From DQG towards DQG+T1+T2, one inequality at a time: nitroethylene (C₂H₃NO₂) with C1–C2 at 1.6 Å, (6e, 6o)

The model geometry is planar Cs, with these bond lengths in Å: C1–C2 1.32; C2–N 1.44; N–O1 1.21; N–O2 1.21; C1–H1 1.08; C1–H2 1.08; C2–H3 1.08. Angles: N–C2–C1 121°, O1–N–C2 116°, O2–N–C2 118°, H3–C2–C1 126°, H1–C1–C2 120°, H2–C1–C2 122°. Dihedrals: O1–N–C2–C1 180°, N–C2–C1–H1 0°. From there C1–C2 is set to 1.6 Å, the pieces moving rigidly. H is the Coulomb Hamiltonian of 6 electrons in the 6 natural orbitals of a ¹A′ CASSCF/6-31G solution, with 16 inner orbitals (15 a′, 1 a″) kept full. This finite model is defined by its integrals in double precision, and its lower bounds say nothing about the continuum.

Orbitals (Cs labels; main atomic weights):
1 (a′): σ(C1–C2); C1 2p 38%, C2 2p 36%
2 (a″): π(C1–C2); C2 2p 49%, C1 2p 45%
3 (a″): nonbonding π; O1 2p 51%, O2 2p 46%
4 (a″): π*(C–C, N–O); C1 2p 31%, O1 2p 19%, O2 2p 18%
5 (a″): π*(C–C, C–N, N–O); C2 2p 32%, N 2p 22%, C1 2p 22%
6 (a′): σ*(C1–C2); C1 2p 32%, C2 2p 26%, C2 2s 21%

The determinant Φ with occupations |222000⟩ lies at −281.2723 hartree. E is H's lowest singlet eigenvalue, in millihartree (mEh) from there, and −E will be called the correlation energy. Starting from the DQG lower bound, how much does each short violated inequality of type T1 or T2 buy?

Energy bounds are rounded outwards (lower ones down, upper ones up). The gaps and percentages that follow come from the printed numbers.

⟨H⟩ is linear in the one- and two-electron density matrices (the moments), so its minimum under conditions that every state obeys is a lower bound, here certified in interval arithmetic. The minimizing moments are called the optimum. With annihilators a, occupations n = a†a and their total N, ⟨B†B⟩ ≥ 0 for any linear combination B of monomials aa (D), a†a† (Q) or a†a (G). For aaa (T1) or a†aa (T2), the three-electron terms cancel in ⟨B†B + BB†⟩ ≥ 0. The moments are spin-invariant, and obey the sum rules ⟨X(N − 6)⟩ = ⟨XS_z⟩ = 0 for X = 1 or a†a.

Full CI (95 ¹A′ functions) gives a state Ψ with the leading weights |222000⟩ 0.826, |220200⟩ 0.035, |220110⟩ 0.030, |202110⟩ 0.026, |202200⟩ 0.022, |202020⟩ 0.012 and occupations 1.964, 1.840, 1.830, 0.202, 0.128, 0.037. Ψ proves E ≤ −146.126 and is numerically exact, so a lower bound's gap to that is its own slack. DQG gives E ≥ −151.08, a gap of 3.4% of the correlation energy, and DQG+T1+T2 gives E ≥ −146.345 (0.15%, in 0.4 s). Each step below finds a few monomials that expose a violation in the last optimum, imposes the condition on all their combinations (a small block of its matrix), and minimizes again. Progress is given as a share of the way from DQG to DQG+T1+T2. Moments are uncertified, and those of the DQG optimum include the occupations 1.959, 1.826, 1.824, 0.218, 0.132, 0.040.

Step 1. The optimum violates T1 on orbitals 1 [σ(C1–C2)], 2 [π(C1–C2)] and 6 [σ*(C1–C2)]. Take B₁ = a₆↑a₂↓a₁↑ and B₂ = a₆↓a₂↑a₁↑ (braces are anticommutators).
rounded mean of | Ψ | DQG
{B₁†, B₁} = n₁↑n₂↓n₆↑ + (1−n₁↑)(1−n₂↓)(1−n₆↑) = 1 − n₁↑ − n₂↓ − n₆↑ + n₁↑n₂↓ + n₁↑n₆↑ + n₂↓n₆↑ | 0.0035 | 0.0023
{B₂†, B₂} = n₁↑n₂↑n₆↓ + (1−n₁↑)(1−n₂↑)(1−n₆↓) | 0.0025 | 0.0007
{B₁†, B₂} = [n₁↑ + (1−n₁↑)]a†₂↓a†₆↑a₆↓a₂↑ = a†₂↓a†₆↑a₆↓a₂↑ | 0.0027 | 0.0039
In the last column the cross term's size exceeds the Cauchy–Schwarz limit √(0.0023×0.0007) = 0.0013. For B = B₁ − B₂, ⟨B†B + BB†⟩ = 0.0023 + 0.0007 − 2×0.0039 = −0.0048, against 0.0006 in Ψ. Then E ≥ −150.98, up by 0.10, and 2.1% of the way.

Step 2. The optimum violates T2 on orbitals 1 [σ(C1–C2)], 2 [π(C1–C2)] and 6 [σ*(C1–C2)]. For B = a†₂↓a₆↑a₁↑, {B†, B} = n₁↑(1−n₂↓)n₆↑ + (1−n₁↑)n₂↓(1−n₆↑) = n₂↓ − n₁↑n₂↓ + n₁↑n₆↑ − n₂↓n₆↑ has the mean 0.0007 in Ψ, but −0.0015 in that optimum. Then E ≥ −150.89, up by 0.09, and 4.0% of the way.

Step 3. The optimum violates T2 on orbitals 1 [σ(C1–C2)], 2 [π(C1–C2)], 5 [π*(C–C, C–N, N–O)] and 6 [σ*(C1–C2)]. Take B₁ = a†₁↓a₂↑a₁↑ and B₂ = a†₅↓a₆↑a₁↑.
rounded mean of | Ψ | after step 2
{B₁†, B₁} = n₁↑(1−n₁↓)n₂↑ + (1−n₁↑)n₁↓(1−n₂↑) = n₁↓ − n₁↑n₁↓ + n₁↑n₂↑ − n₁↓n₂↑ | 0.0026 | 0.0028
{B₂†, B₂} = n₁↑(1−n₅↓)n₆↑ + (1−n₁↑)n₅↓(1−n₆↑) | 0.0014 | −0.0006
{B₁†, B₂} = [n₁↑ + (1−n₁↑)]a†₂↑a†₅↓a₆↑a₁↓ = a†₂↑a†₅↓a₆↑a₁↓ | −0.0009 | −0.0026
The last column's −0.0006 for B₂ is already impossible, and the cross term makes it worse. For B = B₁ + B₂, ⟨B†B + BB†⟩ = 0.0028 − 0.0006 − 2×0.0026 = −0.0030, against 0.0022 in Ψ. Then E ≥ −150.86, up by 0.03, and 4.6% of the way.

Step 4. The optimum violates T1 on orbitals 1 [σ(C1–C2)], 2 [π(C1–C2)] and 6 [σ*(C1–C2)]. For B = a₆↑a₂↑a₁↑, {B†, B} = n₁↑n₂↑n₆↑ + (1−n₁↑)(1−n₂↑)(1−n₆↑) = 1 − n₁↑ − n₂↑ − n₆↑ + n₁↑n₂↑ + n₁↑n₆↑ + n₂↑n₆↑ has the mean 0.0001 in Ψ, but −0.0013 in that optimum. Then E ≥ −150.75, up by 0.11, and 7.0% of the way.

Step 5. The optimum violates T1 on orbitals 2 [π(C1–C2)], 3 [nonbonding π] and 4 [π*(C–C, N–O)]. Take B₁ = a₃↑a₂↓a₂↑, B₂ = a₄↓a₄↑a₃↑ and B₃ = a₄↓a₃↑a₂↑.
rounded mean of | Ψ | after step 4
{B₁†, B₁} = n₂↑n₂↓n₃↑ + (1−n₂↑)(1−n₂↓)(1−n₃↑) = 1 − n₂↑ − n₂↓ − n₃↑ + n₂↑n₂↓ + n₂↑n₃↑ + n₂↓n₃↑ | 0.8388 | 0.8384
{B₂†, B₂} = n₃↑n₄↑n₄↓ + (1−n₃↑)(1−n₄↑)(1−n₄↓) | 0.0300 | 0.0330
{B₃†, B₃} = n₂↑n₃↑n₄↓ + (1−n₂↑)(1−n₃↑)(1−n₄↓) | 0.0035 | 0.0032
{B₁†, B₂} = [n₃↑ + (1−n₃↑)]a†₂↑a†₂↓a₄↓a₄↑ = a†₂↑a†₂↓a₄↓a₄↑ | −0.1425 | −0.1602
{B₁†, B₃} = −[n₂↑n₃↑ − (1−n₂↑)(1−n₃↑)]a†₂↓a₄↓ = (1 − n₂↑ − n₃↑)a†₂↓a₄↓ | 0.0030 | −0.0052
{B₂†, B₃} = −[n₃↑n₄↓ − (1−n₃↑)(1−n₄↓)]a†₄↑a₂↑ = (1 − n₃↑ − n₄↓)a†₄↑a₂↑ | −0.0018 | −0.0044
For B = B₁ + 5B₂ + 5B₃, the last column gives ⟨B†B + BB†⟩ = 0.8384 + 25×0.0330 + 25×0.0032 − 10×0.1602 − 10×0.0052 − 50×0.0044 = −0.1306, against 0.1913 in Ψ. Then E ≥ −150.71, up by 0.04, and 7.8% of the way.

Step 6. The optimum violates T2 on orbitals 1 [σ(C1–C2)], 4 [π*(C–C, N–O)] and 6 [σ*(C1–C2)]. For B = a†₄↓a₆↑a₁↑, {B†, B} = n₁↑(1−n₄↓)n₆↑ + (1−n₁↑)n₄↓(1−n₆↑) = n₄↓ − n₁↑n₄↓ + n₁↑n₆↑ − n₄↓n₆↑ has the mean 0.0014 in Ψ, but −0.0014 in that optimum. Then E ≥ −150.71, with no visible gain.

Step 7. The optimum violates T2 on orbitals 4 [π*(C–C, N–O)] and 5 [π*(C–C, C–N, N–O)]. Take B₁ = a†₄↓a₅↑a₄↑ and B₂ = a†₅↓a₅↑a₄↑.
rounded mean of | Ψ | after step 6
{B₁†, B₁} = n₄↑(1−n₄↓)n₅↑ + (1−n₄↑)n₄↓(1−n₅↑) = n₄↓ − n₄↑n₄↓ + n₄↑n₅↑ − n₄↓n₅↑ | 0.0044 | 0.0046
{B₂†, B₂} = n₄↑n₅↑(1−n₅↓) + (1−n₄↑)(1−n₅↑)n₅↓ | 0.0046 | 0.0034
{B₁†, B₂} = −[n₄↑n₅↑ − (1−n₄↑)(1−n₅↑)]a†₅↓a₄↓ = (1 − n₄↑ − n₅↑)a†₅↓a₄↓ | −0.0041 | −0.0052
In the last column the cross term's size exceeds the Cauchy–Schwarz limit √(0.0046×0.0034) = 0.0040. For B = B₁ + B₂, ⟨B†B + BB†⟩ = 0.0046 + 0.0034 − 2×0.0052 = −0.0024, against 0.0008 in Ψ. Then E ≥ −150.66, up by 0.05, and 8.9% of the way.

Step 8. The optimum violates T2 on orbitals 1 [σ(C1–C2)], 2 [π(C1–C2)], 3 [nonbonding π] and 6 [σ*(C1–C2)]. Take B₁ = a†₂↓a₂↑a₁↑, B₂ = a†₃↓a₃↑a₁↑ and B₃ = a†₆↓a₆↑a₁↑.
rounded mean of | Ψ | after step 7
{B₁†, B₁} = n₁↑n₂↑(1−n₂↓) + (1−n₁↑)(1−n₂↑)n₂↓ = n₂↓ + n₁↑n₂↑ − n₁↑n₂↓ − n₂↑n₂↓ | 0.0068 | 0.0042
{B₂†, B₂} = n₁↑n₃↑(1−n₃↓) + (1−n₁↑)(1−n₃↑)n₃↓ | 0.0043 | 0.0033
{B₃†, B₃} = n₁↑n₆↑(1−n₆↓) + (1−n₁↑)(1−n₆↑)n₆↓ | 0.0035 | 0.0021
{B₁†, B₂} = [n₁↑ + (1−n₁↑)]a†₂↑a†₃↓a₃↑a₂↓ = a†₂↑a†₃↓a₃↑a₂↓ | −0.0042 | −0.0030
{B₁†, B₃} = [n₁↑ + (1−n₁↑)]a†₂↑a†₆↓a₆↑a₂↓ = a†₂↑a†₆↓a₆↑a₂↓ | 0.0027 | 0.0029
{B₂†, B₃} = [n₁↑ + (1−n₁↑)]a†₃↑a†₆↓a₆↑a₃↓ = a†₃↑a†₆↓a₆↑a₃↓ | 0.0001 | 0.0023
For B = B₁ + B₂ − B₃, the last column gives ⟨B†B + BB†⟩ = 0.0042 + 0.0033 + 0.0021 − 2×0.0030 − 2×0.0029 − 2×0.0023 = −0.0068, against 0.0006 in Ψ. Then E ≥ −150.48, up by 0.18, and 13% of the way.

Some later steps, taken in the same way:
step | type | the block's lowest eigenvalue | E ≥ | of the way | gap over −E
10 | T2 | −0.0019 | −150.29 | 17% | 2.8%
15 | T2 | −0.00066 | −149.97 | 23% | 2.6%
20 | T1 | −0.00060 | −149.86 | 26% | 2.6%
30 | T1 | −0.00053 | −149.50 | 33% | 2.3%
40 | T1 | −0.00029 | −149.35 | 37% | 2.2%

At step 10, withdrawing the block of step 1, 2, 3, 4, 5, 6, 7 or 8 would cost 0.06, 0.22, 0.02, 0.06, 0.08, under 0.01, 0.07 or 0.23 mEh. After step 40, the whole matrices still have an eigenvalue of −0.0041 in T1 and −0.0074 in T2.